Choosing moments to bound the energy of benzo[c]phenanthrene in the Pariser–Parr–Pople model

The molecule is C₁₈H₁₂, with the SMILES c1ccc2c(c1)ccc1ccc3ccccc3c12. Its 18 carbons, numbered in that order, have one π orbital each, and the 21 bonds are 1–2–3–4–5–6, 7–8–…–18, 1–6, 4–18, 5–7, 9–18 and 12–17. The Hamiltonian is H = −t Σ hᵢⱼ + U Σ nᵢ↑nᵢ↓ + Σ Vᵢⱼ(nᵢ − 1)(nⱼ − 1), where hᵢⱼ = Σσ (c†ᵢσ cⱼσ + h.c.) hops along a bond. Here t = 2.4 eV and U = 11.26 eV. The geometry is idealized as flat, with bonds of 1.4 Å and regular rings. The last sum has each pair of atoms once. At r Å apart, Vᵢⱼ is Ohno's form U/√(1 + (Ur/14.4)²) rounded to 0.01 eV, which at the shortest distances gives 7.59 eV at 1.40 Å, 5.25 eV at 2.425 Å and 4.68 eV at 2.80 Å.

E₀ is the lowest energy of this finite lattice model with 18 π electrons. Which of 11 families of constraints raise a lower bound on it most cheaply?

Bounds are rounded outwards (lower ones down, upper ones up), and in the table of candidates, shares between 1.5% and 2% are rounded down. Unless stated otherwise, gaps and percentages come from the printed numbers.

The Hückel levels are ±6.017, ±5.126, ±4.247, ±3.394 (twice), ±2.696, ±2.400, ±1.589 and ±1.362 eV, so 18 free electrons close a shell below a gap of 2.724 eV, at a total of −60.45 eV. With the interaction, the best determinant found gives E₀ ≤ −41.853 eV, and a matrix-product state of bond dimension 200 gives E₀ ≤ −44.374 eV. Their difference, 2.521 eV, serves as the correlation energy.

A ground state makes the matrix ⟨A†B⟩ positive semidefinite for A, B in any list of operators, and has ⟨A†(Σnᵢ − 18)⟩ = 0, so the least ⟨H⟩ under these conditions is a lower bound. The first list has 1, cᵢσ, nᵢ, nᵢ↑nᵢ↓, cᵢ↑cᵢ↓, the spins Sᵢ and their adjoints. Averaging over spin rotations, particle–hole conjugation and the twofold symmetry of H leaves 375 unknown moments, and the bound is −60.450 eV, which up to rounding is no better than dropping the interaction. No state has the optimal moments found. They make atom 1 empty, single and double with probabilities p₀ = 0.000, p₁ = 1.000 and p₂ = 0.000, for which Cauchy–Schwarz limits √(⟨h₁₂⟩² + ⟨h₁₆⟩²) to √(8p₁)(√p₀ + √p₂) = 0.00, yet they have √(1.232² + 1.423²) = 1.88.

At atom 4 the equations of motion are
  [c₄↑, H] = −2.4c₃↑ − 2.4c₅↑ − 2.4c₁₈↑ + 11.26n₄↓c₄↑ + φc₄↑,
  [n₄↓c₄↑, H] = 11.26n₄↓c₄↑ + φn₄↓c₄↑ − 2.4(n₄↓c₃↑ − S⁻₄c₃↓ + c†₃↓c₄↑c₄↓) − 2.4(n₄↓c₅↑ − S⁻₄c₅↓ + c†₅↓c₄↑c₄↓) − 2.4(n₄↓c₁₈↑ − S⁻₄c₁₈↓ + c†₁₈↓c₄↑c₄↓),
where φ = 7.59(n₃ − 1) + 7.59(n₅ − 1) + 7.59(n₁₈ − 1) + 5.25(n₂ − 1) + … is the potential of the other atoms.
They suggest some of these 11 candidates, each taken together with adjoints, spin-rotated images and i ↔ j:
- Hubbard operators: nᵢ↓cᵢ↑ on the 18 atoms
- spin-flip hops: c†ᵢ↑cⱼ↓ on the 21 bonds
- triplet pairs: cᵢ↑cⱼ↑ on the 21 bonds
- spin-dressed electrons: Sᶻᵢcⱼ↑ + S⁻ᵢcⱼ↓ on the 21 bonds
- charge-dressed electrons: nᵢcⱼ↑ on the 21 bonds
- pair-dressed holes: c†ⱼ↓cᵢ↑cᵢ↓ on the 21 bonds
- assisted hops: Σσ (nᵢ,−σ − ½)c†ᵢσ cⱼσ on the 21 bonds
- distant spin dressings: Sᶻᵢcₖ↑ + S⁻ᵢcₖ↓ on the 30 pairs i, k two bonds apart
- distant pair dressings: c†ₖ↓cᵢ↑cᵢ↓ on the 30 pairs i, k two bonds apart
- two-site density matrices: ρ ⪰ 0 on the 21 bonds
- stationarity conditions: ⟨[H, A†B]⟩ = 0, true of any eigenstate, for A and B of the form cᵢ↑ or nᵢ↓cᵢ↑

Each round tries every candidate left. The table gives the share of the remaining gap that it closes, and in brackets the moments that it adds. Of those that close at least 2% and a third of the round's largest share, the best per added moment is kept. A row ends when its family is kept, and too large means over 3500 moments. Nothing tried in round 5 reaches 2%, so we stop there. Figures for sets whose bounds aren't printed use unrounded values.

candidate | round 1 | round 2 | round 3 | round 4 | round 5
Hubbard operators | 46% (113)
spin-flip hops | 1% (220) | 0% (220) | 0% (220) | 0% (204) | 0.3% (188)
triplet pairs | 0% (110) | 0% (110) | 0% (110) | 0% (110) | 0% (94)
spin-dressed electrons | 0% (375) | 1.6% (532) | 14% (892) | 9% (1252)
charge-dressed electrons | 33% (375) | 55% (532)
pair-dressed holes | 22% (350) | 0.3% (518) | 16% (892)
assisted hops | 20% (1177) | <0.1% (1166) | 0.2% (1106) | <0.1% (1090) | too large
distant spin dressings | 0% (652) | 1% (892) | 3% (1448) | too large | too large
distant pair dressings | 0% (695) | 2% (935) | 1.5% (1491) | too large | too large
two-site density matrices | 14% (11) | 0.5% (0) | 0% (0) | 0% (0) | 0% (0)
stationarity conditions | 0% (146) | 0% (146) | 0% (146) | 0% (146) | 0% (146)

round | added | moments | largest block | seconds for the kept set | E₀ ≥ | gap/correlation energy
1 | Hubbard operators | 488 | 20 | 0.3 | −53.132 | 347%
2 | charge-dressed electrons | 1020 | 42 | 1.2 | −48.303 | 156%
3 | pair-dressed holes | 1912 | 64 | 5.4 | −47.677 | 131%
4 | spin-dressed electrons | 3164 | 86 | 21 | −47.373 | 119%

The pair-dressed holes work together with the charge-dressed electrons: they raise the bound by 0.023 eV in round 2, but by 0.626 eV in round 3. Once the Hubbard operators are in, the gain from pair-dressed holes falls from 3.491 eV to 0.023 eV. Leaving one family out of the final set multiplies its gap by 1.98 (Hubbard operators), 2.9 (charge-dressed electrons), 1.12 (pair-dressed holes) and 1.10 (spin-dressed electrons).

Here are some uncertified moments of the optima found, beside the symmetry-averaged trial state's. Spin correlations are left out where the energy needn't fix them yet.

moment | round 1 | round 2 | round 4 | trial state
⟨n₁↑n₁↓⟩ | 0.208 | 0.186 | 0.202 | 0.201
⟨n₂↑n₂↓⟩ | 0.207 | 0.187 | 0.200 | 0.201
⟨n₃↑n₃↓⟩ | 0.197 | 0.186 | 0.202 | 0.198
⟨n₄↑n₄↓⟩ | 0.227 | 0.203 | 0.215 | 0.216
⟨n₅↑n₅↓⟩ | 0.232 | 0.205 | 0.217 | 0.217
⟨n₆↑n₆↓⟩ | 0.194 | 0.183 | 0.196 | 0.197
⟨n₇↑n₇↓⟩ | 0.193 | 0.183 | 0.198 | 0.195
⟨h₁₂⟩ | 1.236 | 1.193 | 1.188 | 1.164
⟨h₁₆⟩ | 1.386 | 1.363 | 1.380 | 1.395
⟨h₂₃⟩ | 1.381 | 1.359 | 1.374 | 1.390
⟨h₃₄⟩ | 1.147 | 1.126 | 1.122 | 1.090
⟨h₄₅⟩ | 1.066 | 1.048 | 1.051 | 1.105
⟨h₄,₁₈⟩ | 0.974 | 0.954 | 0.961 | 0.896
⟨h₅₆⟩ | 1.123 | 1.105 | 1.101 | 1.077
⟨S₁·S₂⟩ | – | – | −0.206 | −0.186
⟨S₁·S₆⟩ | – | – | −0.263 | −0.266
⟨S₂·S₃⟩ | – | – | −0.260 | −0.264
⟨S₃·S₄⟩ | – | – | −0.172 | −0.159
⟨S₄·S₅⟩ | – | – | −0.138 | −0.158
⟨S₄·S₁₈⟩ | – | – | −0.124 | −0.105

With the multipliers checked in interval arithmetic, the families kept give −47.373 ≤ E₀ ≤ −44.374 eV. For the plain Hubbard model on the same graph, in units of t, here is the bracket with the first list and Hubbard operators, and the share of it that one more family closes.

model | Hubbard, U = 1t | Hubbard, U = 2t | Hubbard, U = 4t
E₀ ≤ | −20.969 | −17.336 | −11.878
E₀ ≥ | −21.178 | −18.045 | −13.643
spin-flip hops | 0% | 0% | 0%
triplet pairs | 0% | 0% | 0%
spin-dressed electrons | 50% | 53% | 50%
charge-dressed electrons | 23% | 22% | 20%
pair-dressed holes | 9% | 8% | 6%
assisted hops | 0% | 0% | 0%
distant spin dressings | 25% | 23% | 20%
distant pair dressings | 6% | 4% | 2%
two-site density matrices | 0% | 0% | 0%
stationarity conditions | 0% | 0% | 0%